A particle in a wavy disc with the harmonics 1, 3 and 5

A hard wall follows (1.5ρ cos t, ρ sin t), with ρ = 1 + 0.2 cos t + 0.05 cos 3t + 0.05 cos 5t. Bound the lowest eigenvalue λ of the continuum −∇² inside.

Bounds, including those on the sums u and v, are rounded outwards (lower ones down, upper ones up). Percentages come from the printed bounds.

The area is 1.53375π, so Faber–Krahn gives λ ≥ 3.770. In polar coordinates, these two sums solve −∇²ψ = k²ψ exactly, for k = 1.99 and 2.09:

u = J₀(1.99r) + 0.37 J₁(1.99r) cos θ + 0.63 J₂(1.99r) cos 2θ + 0.15 J₃(1.99r) cos 3θ + 0.03 J₄(1.99r) cos 4θ + 2.8 J₅(1.99r) cos 5θ
v = J₀(2.09r) + 0.46 J₁(2.09r) cos θ + 0.49 J₂(2.09r) cos 2θ + 0.2 J₃(2.09r) cos 3θ − 0.22 J₄(2.09r) cos 4θ + 1.6 J₅(2.09r) cos 5θ

Along the part of the wall that symmetry doesn't repeat, with each term rounded to three decimals and left out if that gives zero:

t | r, θ | u on the wall | v on the wall
0° | 1.950, 0.0° | −0.402 − 0.007 + 0.247 + 0.064 + 0.008 + 0.332 = 0.242 | −0.391 − 0.043 + 0.169 + 0.087 − 0.064 + 0.226 = −0.016
15° | 1.827, 10.1° | −0.395 + 0.029 + 0.260 + 0.052 + 0.005 + 0.165 = 0.116 | −0.403 + 0.002 + 0.186 + 0.072 − 0.042 + 0.114 = −0.071
30° | 1.573, 21.1° | −0.301 + 0.100 + 0.227 + 0.022 − 0.038 = 0.010 | −0.341 + 0.097 + 0.174 + 0.032 − 0.004 − 0.026 = −0.068
45° | 1.365, 33.7° | −0.150 + 0.134 + 0.114 − 0.007 − 0.002 − 0.077 = 0.012 | −0.206 + 0.150 + 0.091 − 0.011 + 0.018 − 0.054 = −0.012
60° | 1.232, 49.1° | −0.024 + 0.123 − 0.040 − 0.026 − 0.002 − 0.021 = 0.010 | −0.084 + 0.144 − 0.032 − 0.039 + 0.017 − 0.015 = −0.009
75° | 1.108, 68.1° | 0.107 + 0.077 − 0.180 − 0.022 + 0.029 = 0.011 | 0.047 + 0.092 − 0.147 − 0.033 − 0.001 + 0.021 = −0.021
90° | 1.000, 90.0° | 0.230 − 0.221 + 0.001 = 0.010 | 0.172 − 0.183 − 0.009 = −0.020
105° | 0.974, 111.9° | 0.260 − 0.080 − 0.154 + 0.016 − 0.016 = 0.026 | 0.204 − 0.099 − 0.128 + 0.025 − 0.012 = −0.010
120° | 1.060, 130.9° | 0.162 − 0.137 − 0.034 + 0.019 − 0.001 + 0.010 = 0.019 | 0.102 − 0.167 − 0.028 + 0.028 + 0.010 + 0.007 = −0.048
135° | 1.185, 146.3° | 0.025 − 0.163 + 0.103 + 0.005 − 0.001 + 0.041 = 0.010 | −0.036 − 0.193 + 0.083 + 0.008 + 0.011 + 0.029 = −0.098
150° | 1.211, 158.9° | −0.003 − 0.179 + 0.202 − 0.014 + 0.012 = 0.018 | −0.064 − 0.210 + 0.164 − 0.020 − 0.002 + 0.009 = −0.123
165° | 1.116, 169.9° | 0.098 − 0.201 + 0.236 − 0.021 + 0.001 − 0.020 = 0.093 | 0.038 − 0.242 + 0.193 − 0.032 − 0.010 − 0.015 = −0.068
180° | 1.050, 180.0° | 0.173 − 0.211 + 0.235 − 0.022 + 0.001 − 0.024 = 0.152 | 0.113 − 0.256 + 0.193 − 0.032 − 0.010 − 0.017 = −0.009

A fine grid with a bound on the second derivative proves u ≥ 0.0072 and v ≤ −0.0057 on the whole wall. As v(0) = 1, a nodal domain of v lies inside, so λ ≤ 2.09² = 4.3681. If u were negative somewhere inside, that nodal domain would have the level 1.99², and so by Faber–Krahn an area of at least 1.460π. For r ≤ 0.3, |Jₘ(x)| ≤ (x/2)ᵐ/m! gives u ≥ J₀(0.597) − 0.140 > 0. The remaining area 1.44375π is too small. So u is positive, and by Barta λ ≥ 1.99² = 3.9601. Linear programs for the coefficients, which must leave a margin for the gaps in the grid, give:

highest order | lower | upper | gap/upper | time
0 | 1.52 | none found | – | 0.2 s
1 | 2.22 | 5.79 | 62% | 0.4 s
2 | 3.58 | 4.56 | 21% | 0.5 s
4 | 3.83 | 4.43 | 14% | 0.7 s
7 | 4.08 | 4.20 | 2.9% | 0.9 s
11 | 4.116 | 4.174 | 1.4% | 1.4 s
17 | 4.122 | 4.169 | 1.1% | 1.7 s

The best lower bound, 4.122, beats Faber–Krahn by 9.3%.